Necessary and sufficient conditions for the well 1/(e^r + 1) to bind

In the continuum in three dimensions, H = −∇² − g v(r) (ħ = 1, mass ½), with v(r) = 1/(e^r + 1). For angular momenta ℓ = 0, 1, 3, 4, 6, 7 and 12, bound the coupling at which the first bound state appears.

Bounds and their coefficients are rounded outwards (lower bounds down, sufficient couplings up). The table of lower bounds and the errors come from the printed numbers.

With t = ln r and λ = ℓ + ½, a sector binds exactly when some w(t), which stands for √r times the radial function, has ∫(w′² + λ²w²) dt < g∫q w² dt, where q = r²v. Hölder's inequality and the sharp Sobolev inequality on the line then require g^p I(p) ≥ C(2λ)^(2p−1), with I(p) = ∫q^p dt and C = p^p Γ(p)²/((p − 1)^(p−1) Γ(2p)) (Glaser–Martin–Grosse–Thirring). p = 1 is Bargmann's condition.

I(1) = ∫ r/(1 + e^r) dr ≈ 0.822467, so g ≥ 2.4317λ
I(5/4) = ∫ r^(3/2)/(1 + e^r)^(5/4) dr ≈ 0.606425, so g ≥ 3.8471λ^(6/5)
I(3/2) = ∫ r²/(1 + e^r)^(3/2) dr ≈ 0.457975, so g ≥ 4.2982λ^(4/3)
I(2) = ∫ r³/(1 + e^r)² dr ≈ 0.272941, so g ≥ 4.4204λ^(3/2)
I(3) = ∫ r⁵/(1 + e^r)³ dr ≈ 0.106542, so g ≥ 4.0732λ^(5/3)
I(4) = ∫ r⁷/(1 + e^r)⁴ dr ≈ 0.0443262, so g ≥ 3.7395λ^(7/4)
I(6) = ∫ r¹¹/(1 + e^r)⁶ dr ≈ 0.00839446, so g ≥ 3.3095λ^(11/6)
p → ∞ is Hardy's bound. q peaks at r ≈ 2.22, where dq/dr = 2r/(1 + e^r) − r²e^r/(1 + e^r)² vanishes, and q ≤ 0.48284 gives g ≥ 2.0710λ².

The resulting lower bounds on g are:
ℓ | p = 1 | 5/4 | 3/2 | 2 | 3 | 4 | 6 | ∞
0 | 1.21 | 1.674 | 1.705 | 1.56 | 1.28 | 1.11 | 0.928 | 0.517
1 | 3.64 | 6.25 | 7.38 | 8.120 | 8.00 | 7.60 | 6.95 | 4.65
3 | 8.51 | 17.2 | 22.8 | 28.9 | 32.86 | 33.491 | 32.90 | 25.3
4 | 10.9 | 23.3 | 31.9 | 42.1 | 49.9 | 51.99 | 52.15 | 41.9
6 | 15.8 | 36.3 | 52.1 | 73.2 | 92.2 | 98.9 | 102.35 | 87.4
7 | 18.2 | 43.1 | 63.1 | 90.7 | 117 | 127.1 | 133.05 | 116
12 | 30.3 | 79.6 | 124 | 195 | 274 | 310 | 339 | 323

As v never rises, the s wave also needs √g ∫√v dr ≥ π/2 (Calogero–Cohn), and ∫√v dr ≈ 1.76275 gives g ≥ 0.79. Martin's s-wave condition is g² ∫v dr ∫r²v dr ≥ 1. Here ∫v dr ≈ 0.693147 and ∫r²v dr ≈ 1.80309, so g ≥ 0.89.

Any trial w gives a sufficient coupling, the left side's integral over the right's. Calogero's has a kink at r = R, and the Sobolev optimizers are smooth.
ℓ = 0: √min(r/R, R/r) with R = 2 gives 1/0.50638, or 1.98. √sech(ln(r/1.9)) gives (3π/8)/0.682927, or 1.7251.
ℓ = 1: min(r/R, R/r)^(3/2) with R = 2.1 gives 3/0.26922, or 11.15. sech(3 ln(r/2)/2) gives 4/0.484014, or 8.265.
ℓ = 3: min(r/R, R/r)^(7/2) with R = 2.2 gives 7/0.13193, or 53.1. sech³(7 ln(r/2.1)/6) gives (64/5)/0.381397, or 33.561.
ℓ = 4: min(r/R, R/r)^(9/2) with R = 2.2 gives 9/0.10433, or 86.3. sech⁵(9 ln(r/2.1)/10) gives (1536/77)/0.379003, or 52.64.
ℓ = 6: min(r/R, R/r)^(13/2) with R = 2.2 gives 13/0.073254, or 178. sech⁵(13 ln(r/2.2)/10) gives (6656/231)/0.280482, or 102.73.
ℓ = 7: min(r/R, R/r)^(15/2) with R = 2.2 gives 15/0.063701, or 236. sech⁸(15 ln(r/2.1)/16) gives (98304/2431)/0.301397, or 134.17.
ℓ = 12: min(r/R, R/r)^(25/2) with R = 2.2 gives 25/0.038476, or 650. sech⁸(25 ln(r/2.2)/16) gives (163840/2431)/0.190495, or 353.8.

A validated node count gives the true thresholds, and relative errors are measured from the middle of its interval. The table has them for the better upper bound and for the best finite p above. Its last columns share out the latter's loss, unless that is negligible, between the two inequalities, in the true state (uncertified).
ℓ | between | upper bound's error | p | its error | Hölder's share | Sobolev's
0 | 1.72057 and 1.72058 | 0.26% | 3/2 | 0.91% | 80% | 20%
1 | 8.2135 and 8.2136 | 0.63% | 2 | 1.1% | 66% | 34%
3 | 33.5424 and 33.5425 | 0.055% | 4 | 0.15% | 74% | 26%
4 | 52.406 and 52.407 | 0.45% | 6 | 0.49% | 56% | 44%
6 | 102.553 and 102.554 | 0.17% | 6 | 0.20% | 60% | 40%
7 | 133.838 and 133.839 | 0.25% | 6 | 0.59% | 55% | 45%
12 | 352.38 and 352.39 | 0.40% | 6 | 3.8% | 53% | 47%